A trapped atom with Weyl spin–orbit coupling

A spin-½ particle in three continuum dimensions has H = ½p² + ½r² + σ·p, with Pauli matrices σ and ħ = m = 1. Enclose E, the second level of total angular momentum J = 1/2.

Bounds, including intermediate ones, are rounded outwards (lower ones down, upper ones up). Relative gaps and percentages come from the printed numbers.

The oscillator states (n, ℓ) in this sector have ℓ = 0 or 1, and energy 2n + ℓ + 3/2. The term in σ·p joins (n, 0) to (n, 1), with the squared element (n + 3/2), and (n, 1) to (n + 1, 0), with (n + 1). The sector is a chain with energies aᵢ and bonds bᵢ from i to i + 1:
i | n, ℓ | aᵢ | bᵢ²
0 | 0, 0 | 1.5 | 1.5
1 | 0, 1 | 2.5 | 1
2 | 1, 0 | 3.5 | 2.5
3 | 1, 1 | 4.5 | 2
4 | 2, 0 | 5.5 | 3.5
5 | 2, 1 | 6.5 | 3
6 | 3, 0 | 7.5 | 4.5
7 | 3, 1 | 8.5 | 4
8 | 4, 0 | 9.5 | 5.5
9 | 4, 1 | 10.5 | 5
10 | 5, 0 | 11.5 | 6.5
11 | 5, 1 | 12.5 | 6

Cutting the chain gives upper bounds. For lower bounds, Cauchy–Schwarz trades each bond b of the tail for shifts −w and −b²/w of its two sites. If the tail then stays above ε, there are at most as many levels below ε as negative pivots dᵢ = aᵢ − ε − bᵢ²/dᵢ₊₁.

Keep 5 sites, with w alternating between 0.89 and 0.64 from b₄ on. Site 5 becomes 6.5 − 0.64 − 3.5/0.89 ≥ 1.927, and site 6 becomes 7.5 − 0.89 − 3/0.64 ≥ 1.922. Every two sites these rise by 0.88 and 0.44. At ε = 1.911:
  d₄ = 3.589 − 0.89 ≈ 2.699
  d₃ = 2.589 − 2/2.699 ≈ 1.847985
  d₂ = 1.589 − 2.5/1.847985 ≈ 0.236175
  d₁ = 0.589 − 1/0.236175 ≈ −3.64515
  d₀ = −0.411 + 1.5/3.64515 ≈ 0.00051
With one negative pivot, E ≥ 1.911. The plain cut at ε = 1.965 has
  d₄ = 3.535
  d₃ = 2.535 − 2/3.535 ≈ 1.9692291
  d₂ = 1.535 − 2.5/1.9692291 ≈ 0.2654677
  d₁ = 0.535 − 1/0.2654677 ≈ −3.23194
  d₀ = −0.465 + 1.5/3.23194 ≈ −0.00088
With two negative pivots, E ≤ 1.965.

Keep 10 sites, with w alternating between 0.56 and 0.65 from b₉ on. Site 10 becomes 11.5 − 0.65 − 5/0.56 ≥ 1.9214285, and site 11 becomes 12.5 − 0.56 − 6.5/0.65 ≥ 1.9400000. Every two sites these rise by 0.21 and 0.46. At ε = 1.9117478:
  d₉ = 8.5882522 − 0.56 ≈ 8.028252
  d₈ = 7.5882522 − 5.5/8.028252 ≈ 6.9031716
  d₇ = 6.5882522 − 4/6.9031716 ≈ 6.0088084
  d₆ = 5.5882522 − 4.5/6.0088084 ≈ 4.83935164
  d₅ = 4.5882522 − 3/4.83935164 ≈ 3.96833445
  d₄ = 3.5882522 − 3.5/3.96833445 ≈ 2.70627009
  d₃ = 2.5882522 − 2/2.70627009 ≈ 1.84922766
  d₂ = 1.5882522 − 2.5/1.84922766 ≈ 0.23633645
  d₁ = 0.5882522 − 1/0.23633645 ≈ −3.6430037
  d₀ = −0.4117478 + 1.5/3.6430037 ≈ 0.00000034
With one negative pivot, E ≥ 1.9117478. The plain cut at ε = 1.9117490 has
  d₉ = 8.588251
  d₈ = 7.588251 − 5.5/8.58825 ≈ 6.947841
  d₇ = 6.588251 − 4/6.947841 ≈ 6.0125326
  d₆ = 5.588251 − 4.5/6.0125326 ≈ 4.83981431
  d₅ = 4.588251 − 3/4.83981431 ≈ 3.968392508
  d₄ = 3.588251 − 3.5/3.968392508 ≈ 2.7062817913
  d₃ = 2.588251 − 2/2.7062817913 ≈ 1.8492296585
  d₂ = 1.588251 − 2.5/1.8492296585 ≈ 0.2363367104
  d₁ = 0.588251 − 1/0.2363367104 ≈ −3.64300024
  d₀ = −0.411749 + 1.5/3.64300024 ≈ −0.00000047
With two negative pivots, E ≤ 1.9117490.

In exact arithmetic, with gaps relative to the oscillator energy 1:
sites | first w | lower | upper | relative gap | seconds
2 | 1.2 | 1.2 | 3.4 | 2.2 | 0.03
3 | 1.5 | 1.81 | 2.65 | 0.84 | 0.03
4 | 0.75 | 1.90 | 2.11 | 0.21 | 0.04
5 | 0.89 | 1.911 | 1.965 | 0.054 | 0.04
6 | 0.63 | 1.9115 | 1.9209 | 0.0094 | 0.04
8 | 0.58 | 1.91174 | 1.91190 | 1.6e-4 | 0.03
10 | 0.56 | 1.9117478 | 1.9117490 | 1.2e-6 | 0.04
12 | 0.55 | 1.9117478682 | 1.9117478725 | 4.3e-9 | 0.03

The eigenstate's weights on sites 0 to 9 are about 0.1952, 0.0221, 0.3950, 0.2888, 0.0788, 0.0175, 0.0022, 2.8e-4, 2.3e-5 and 2.0e-6 (uncertified). Second-order perturbation theory from site 1 gives 2.5 + 1.5/1 − 1/1 ≈ 3.000, which is above the best upper bound by 109% of 1.

The lowest level at four values of J:
J | without σ·p | lower | upper
1/2 | 1.5 | 0.52313 | 0.52314
3/2 | 2.5 | 1.18471 | 1.18472
5/2 | 3.5 | 1.90621 | 1.90623
7/2 | 4.5 | 2.66368 | 2.66369
Of these, J = 1/2 is the lowest.